Temple's bound by hand for the lowest S level of charges −2, −3, +6 with masses 4, 1, 16

Particles 1, 2 and 3 have charges −2, −3, +6 and masses 4, 1, 16, and move in continuous space. With ħ = 1,
H = p₁²/8 + p₂²/2 + p₃²/32 − 12/r₁ − 18/r₂ + 6/r₁₂,
where r₁ and r₂ are measured from particle 3 and p₃ = −p₁ − p₂.
The S sector has L = 0 and even parity. Its continuum starts at E∞ = −230.4, the 1s energy of the pair (1, 3), whose reduced mass is 3.2. Enclose its lowest level E₁ with a single exponential, relative to the binding energy B = E∞ − E₁.

Bounds are rounded outwards (lower ones down, upper ones up). Gaps and the final percentages come from the printed numbers.

Removing the recoil. Particle 3's kinetic energy and a share of particle 1's attraction form a hydrogenic problem, so p₃²/32 − 2.4/r₁ ≥ −16 × 2.4²/2. That leaves an atom with a fixed centre:
H ≥ H′ = p₁²/8 + p₂²/2 − 9.6/r₁ − 18/r₂ + 6/r₁₂ − 46.08

The next level. Removing the positive term 6/r₁₂ lowers the first levels to −392.4 (1s1s), −270.9 (1s2s) and −254.16 (2s1s). On 1s1s and 1s2s, r₁₂ has the matrix D ≈ [0.09387, −0.02905; −0.02905, 0.3362], and by Cauchy–Schwarz 1/r₁₂ is at least the operator that is D⁻¹ on them and 0 elsewhere (Bazley's projection). Adding 6D⁻¹ to their energies gives [−326.73, 5.67; 5.67, −252.56], with eigenvalues −327.16 and −252.13. 2s1s and the higher states stay put, so, rounding down, E₂ ≥ −254.2. With no level in between, (H − E₁)(H + 254.2) ≥ 0, which is Temple's E₁ ≥ ⟨H⟩ − σ²/(−254.2 − ⟨H⟩) for a state with ⟨H⟩ < −254.2 and variance σ².

An uncorrelated function. Take φ = exp(−37.9r₁ − 13.5r₂), with θᵢ the angle at particle i:
Hφ/φ ≈ −321.26 − 0.15625/r₁ − 3.65625/r₂ + 6/r₁₂ − 31.978 cos θ₃.
Here ⟨1/r₁⟩ = 37.9, ⟨1/r₂⟩ = 13.5, ⟨1/r₁₂⟩ ≈ 11.882 and ⟨cos θ₃⟩ = 0, so ⟨H⟩ ≈ −321.26 − 5.92 − 49.36 + 71.29 = −305.25, which rounds up to −305.2. Also ⟨1/r₁₂²⟩ ≈ 251.91, ⟨1/r₁²⟩ = 2872.82, ⟨1/(r₁r₁₂)⟩ ≈ 476.35, ⟨1/r₂²⟩ = 364.5, ⟨1/(r₂r₁₂)⟩ ≈ 233.47, ⟨cos² θ₃⟩ = 1/3 and ⟨cos θ₃/r₁₂⟩ ≈ 1.9278. The covariances of 1/r₁, 1/r₂, 1/r₁₂ and cos θ₃ are
[1436, 0, 26.02, 0; 0, 182.3, 73.06, 0; 26.02, 73.06, 110.7, 1.928; 0, 0, 1.928, 0.3333].
Weighted by the coefficients in Hφ/φ, the diagonal gives 35 + 2437 + 3985 + 341 and the cross terms −3994, so σ² ≈ 2800. Subtracting 2800/51 gives −360.2 ≤ E₁ ≤ −305.2.

A correlated function. Take φ = exp(−37.9r₁ − 16r₂ + 2.45r₁₂):
Hφ/φ ≈ −364.191 − 0.15625/r₁ − 1/r₂ + 2.9375/r₁₂ + 23.214 cos θ₁ + 39.2 cos θ₂ − 37.9 cos θ₃.
Here ⟨1/r₁⟩ ≈ 36.992, ⟨1/r₂⟩ ≈ 13.848, ⟨1/r₁₂⟩ ≈ 11.601, ⟨cos θ₁⟩ ≈ 0.37075, ⟨cos θ₂⟩ ≈ 0.87822 and ⟨cos θ₃⟩ ≈ −0.056771, so ⟨H⟩ ≈ −364.191 − 5.780 − 13.848 + 34.078 + 8.607 + 34.426 + 2.152 = −304.556, which rounds up to −304.55. The covariances of 1/r₁, 1/r₂, 1/r₁₂, cos θ₁, cos θ₂ and cos θ₃ are
[1389, −4.656, 30.41, −4.112, 1.901, 0.6297; −4.656, 199.9, 72.03, 1.901, −1.658, 0.1072; 30.41, 72.03, 100.7, −0.4477, −1.060, 1.901; −4.112, 1.901, −0.4477, 0.2885, −0.02798, −0.2570; 1.901, −1.658, −1.060, −0.02798, 0.05739, −0.04374; 0.6297, 0.1072, 1.901, −0.2570, −0.04374, 0.3286].
Weighted by the coefficients in Hφ/φ, the diagonal gives 34 + 200 + 869 + 155 + 88 + 472 and the cross terms −586, so σ² ≈ 1232. Subtracting 1232/50.35 gives −329.1 ≤ E₁ ≤ −304.55.

For scale, a separate calculation with 126 Hylleraas terms gives −306.6804 ≤ E₁ ≤ −306.6776, whose upper end gives B ≈ 76.3. These are several choices of exp(−αr₁ − βr₂ + γr₁₂), some tuned on a coarse grid:
choice | α, β, γ | E₁ ≤ | σ² | E₁ ≥ | gap/B
hydrogenic | 38.4, 16.9411…, 0 | −297.3 | 4880 | −411 | 1.5
tuned for ⟨H⟩ at γ = 0 | 37.4, 13, 0 | −305.5 | 2918.8 | −362.4 | 0.75
tuned for Temple at γ = 0 | 37.9, 13.5, 0 | −305.2 | 2800 | −360.2 | 0.72
tuned for ⟨H⟩ | 37.4, 13.5, 0.75 | −305.6 | 2130 | −347.1 | 0.54
tuned for Temple | 37.9, 16, 2.45 | −304.55 | 1232 | −329.1 | 0.32
exact cusps | 38.4, 16.9411…, 4.8 | −301.6 | 2478 | −353.9 | 0.69

One more term, ψ = (1 + t f) exp(−37.9r₁ − 16r₂ + 2.45r₁₂), with t chosen for the lower bound:
f | t | E₁ ≤ | σ² | E₁ ≥ | gap/B
r₁₂² | −4.6 | −303.5 | 1088 | −325.6 | 0.29
r₁r₂ cos θ₃ | 22 | −305.8 | 583.3 | −317.2 | 0.15
(r₁ − r₂)² | 4 | −305.0 | 1076 | −326.2 | 0.28
r₂² | 12 | −303.9 | 1060 | −325.3 | 0.28
The table leaves out f = r₁₂, r₁r₂, r₁, r₂ and (r₁₂ − r₂), each of which removes under 3% of the lower bound's error. For f = r₁r₂ cos θ₃, in Lehmann's form, E₁ ≥ −254.2 + ‖(H + 254.2)ψ‖²/⟨ψ|H + 254.2|ψ⟩ ≈ −254.2 − (3768 − 48.40t + 1.077t²)/(50.36 + 0.1067t − 0.003106t²), which at t = 22 is at least −317.2.

Measured from −306.6776, that function's upper bound is 1.2% of B higher and its lower bound 14% lower, against 110% without repulsion. Bazley's small matrix itself gives E₁ ≥ −327.2, which is 27% lower.